Dicke model of 20 + 5 qubits with a diamagnetic term

Qubits with Pauli matrices X, Y, Z form groups of N = 20 and 5, and Σₛ sums over group s. They couple to an untruncated mode through q = a + a† and yₛ = ΣₛXᵢ/√Nₛ. In units of a's quantum,
H = a†a + 0.125Σ₁Zᵢ + Σ₂Zᵢ + 0.25q² + 0.6qy₁ + 0.5qy₂.
Enclose the ground energy E over all spin sectors, and ⟨q²⟩.

Bounds are rounded outwards (lower ones down, upper ones up), and product states' energies are rounded up. Gaps come from the printed numbers.

With |A|² = A†A, a†a = |a − a†|²/4 + q²/4 − 1/2, so the commuting coordinates x = (q, y₁, y₂) have the potential xᵀKx/4, with K = [2, 1.2, 1; 1.2, 0, 0; 1, 0, 0]. The qubits' splittings are Δ = 0.25, 2. If each group were an oscillator (Holstein–Primakoff), the squared frequencies would be the eigenvalues of diag(1, 0.25, 2)(K + diag(0, 0.25, 2)), so z³ − 6.0625z² + 6.015z + 1.065 = 0 and z ≈ −0.153, 1.47, 4.75. A negative root means that ⟨X⟩ = 0 is unstable at large N, so there is no estimate. A product state with ⟨X⟩ = 0.961, 0.586, and each mode in its best Gaussian state, gives E ≤ −9.7645. Ritz's method on 2976 permutation-symmetric states about it gives E ≤ −9.8061, a gain of C ≈ 0.0416.

From below, subtract |A|²/4 for one operator A on each mode and each qubit, as if the ground state were a Gaussian in x.
For a: A = (a − a†) + 1.367q + 0.925y₁ + 0.338y₂. Its commutator leaves (1.367 − 1)/2 = 0.1835.
For a qubit of group 1: A = −icY + 0.95(X − y₁/√20) + (0.077q + 0.068y₁ − 0.016y₂)/√20. Its own X has the weight 0.95 + (0.068 − 0.95)/20 = 0.9059, so c = 0.25/0.9059 ≈ 0.27597 makes the commutator supply 0.125Z. In the sum over the group, Σ(X − y/√N)² = N − y² and its cross terms cancel, so the group costs 20(c² + 0.95²)/4 ≤ 4.8933.
For a qubit of group 2: A = −icY + 1.578(X − y₂/√5) + (0.349q − 0.202y₁ + 1.54y₂)/√5. Its own X has the weight 1.578 + (1.54 − 1.578)/5 = 1.5704, so c = 2/1.5704 ≈ 1.27356, and the cost is 5(c² + 1.578²)/4 ≤ 5.1401.
Let W's rows be the linear forms in x that end each A. What is left of K is
K + diag(0, 0.95², 1.578²) − WᵀW = [0.003581, 0.000787, 0.001726; 0.000787, 0.001447, −0.000482; 0.001726, −0.000482, 0.003984].
That is positive semidefinite, with the nonzero pivots 0.0036, 0.0013, 0.0026, so E ≥ 0.1835 − 4.8933 − 5.1401 = −9.8499.

With more digits, and with parts of W left out:
restriction | lower bound | gap/C | time
no x in the mode's A (adiabatic) | −10.472 | 16 | 10 ms
W diagonal | −11.233 | 34 | 10 ms
no q in the qubits' A | −9.889 | 2.0 | 20 ms
no y in the mode's A | −10.448 | 15 | 20 ms
no restriction | −9.8414 | 0.85 | 10 ms

Re-optimized squares give H + 0.05q² ≥ −9.346 and H − 0.05q² ≥ −10.4697. Subtracting E ≤ −9.8061 and dividing shows 9.202 ≤ ⟨q²⟩ ≤ 13.272 in the ground state, where a's vacuum has 1.

With one thing changed, and C taken afresh in each row:
change | product state's ⟨X⟩ | its energy | oscillator estimate | E | gap/C
mode–qubit couplings × 0.25 | 0, 0 | −7.2928932 | −7.3063937 | [−7.3063616, −7.3063586] | 2.2e-4
× 0.5 | 0, 0 | −7.29289 | −7.36279 | [−7.36062, −7.36023] | 0.0058
× 0.75 | 0.845, 0.313 | −7.805 | unstable | [−7.901, −7.860] | 0.75
× 1.5 | 0.994, 0.878 | −17.437 | unstable | [−17.496, −17.457] | 2.0
× 2 | 0.998, 0.958 | −29.4946 | unstable | [−29.5355, −29.5024] | 4.2
each N × 4 | 0.961, 0.586 | −39.679 | unstable | [−39.755, −39.720] | 0.85
each N × 20 | 0.961, 0.586 | −199.226 | unstable | [−199.301, −199.267] | 0.83